Two electrons in an elliptic quantum dot

Two electrons in a trap with frequencies 1 and 1.2 have the relative Hamiltonian H = p² + ¼[x² + 1.44y²] + λ/r on ℝ², in oscillator units, with λ = 4. E₁ ≤ E₂ ≤ … are its singlet levels that are even in x and even in y.

Bounds, including ρ, are rounded outwards (lower ones down, upper ones up). Gaps come from the printed numbers.

At λ = 0, the levels (i + ½) + 1.2(j + ½), with i even and j even, begin with 1.1 at (0, 0), 3.1 at (2, 0), 3.5 at (0, 2), 5.1 at (4, 0), 5.5 at (2, 2), 5.9 at (0, 4) and 7.1 at (6, 0). The tangent 4/r ≥ 6/2.08 − 2r²/2.08³ takes 0.8890 off each squared trap frequency, leaving modes 0.3332 and 0.7423. So E₁ ≥ 3.422 from 2.8846 + 0.5 × 0.3332 + 0.5 × 0.7423 and E₂ ≥ 4.088 from 2.8846 + 2.5 × 0.3332 + 0.5 × 0.7423.

Trial functions are rᵏ cos lθ exp(−0.275r²), with θ the angle from the x axis and |l| ≤ k ≤ D, where the two lowest powers of l = 0 enter only as 1 + λr to keep ⟨H²⟩ finite. H sends rᵏ to (l² − k²)rᵏ⁻² + λrᵏ⁻¹ + (1.1k + 1.1)rᵏ + (0.0575 − 0.11 cos²θ)rᵏ⁺², and between l = 0, 2 and 4, cos²θ has diagonal 1/2, 1/2, 1/2 and couplings √(1/8) and 1/4.

Levels rise with λ, and if Eₙ₊₁ ≥ ρ, a state with mean η < ρ and variance σ² proves Eₙ ≥ η − σ²/(ρ − η). So start from E₇ ≥ 7.1, and raise λ while the Ritz value of E₆ (D = 28) stays under that.
λ | Ritz values just below η | η − σ²/(ρ − η) | from here on
1.9 | 4.15, 4.89, 6.00, 6.36 | 7.0446 − (5.4×10⁻²⁶)/(7.1 − 7.0446) | E₆ ≥ 7.044
3.4 | 3.77, 4.85, 5.76, 6.57 | 7.0056 − (1.8×10⁻²⁶)/(7.044 − 7.0056) | E₅ ≥ 7.005
4 | 4.09, 5.11, 6.06 | 6.7885 − (1.2×10⁻²⁶)/(7.005 − 6.7885) | E₄ ≥ 6.788

At λ = 4, take ρ = 6.788. On the lowest three Ritz vectors, each negative eigenvalue μ of H − ρ against (H − ρ)² gives one of Lehmann's lower bounds ρ + 1/μ, from E₃ down. E₁'s gap is relative to its Coulomb shift 2.99.
D | functions | E₃ | E₂ | E₁ | σ² for E₁ | gap | time
4 | 8 | [5.978, 6.078] | [5.1076, 5.1159] | [4.08945, 4.08975] | 0.00075 | 0.010% | 8 ms
6 | 15 | [6.0633, 6.0647] | [5.112810, 5.112895] | [4.0896126, 4.0896142] | 4.1×10⁻⁶ | 5.4×10⁻⁵% | 10 ms
8 | 24 | [6.0645548, 6.0645641] | [5.11287123, 5.11287180] | [4.089613625, 4.089613633] | 1.8×10⁻⁸ | 2.7×10⁻⁷% | 10 ms
Neither 3.1 nor 4.088 could have served as Temple's ρ for E₁. E₁'s trial state has weights 0.9519, 0.0478, 0.0003 in l = 0, 2, 4, and under 0.0001 in each other l.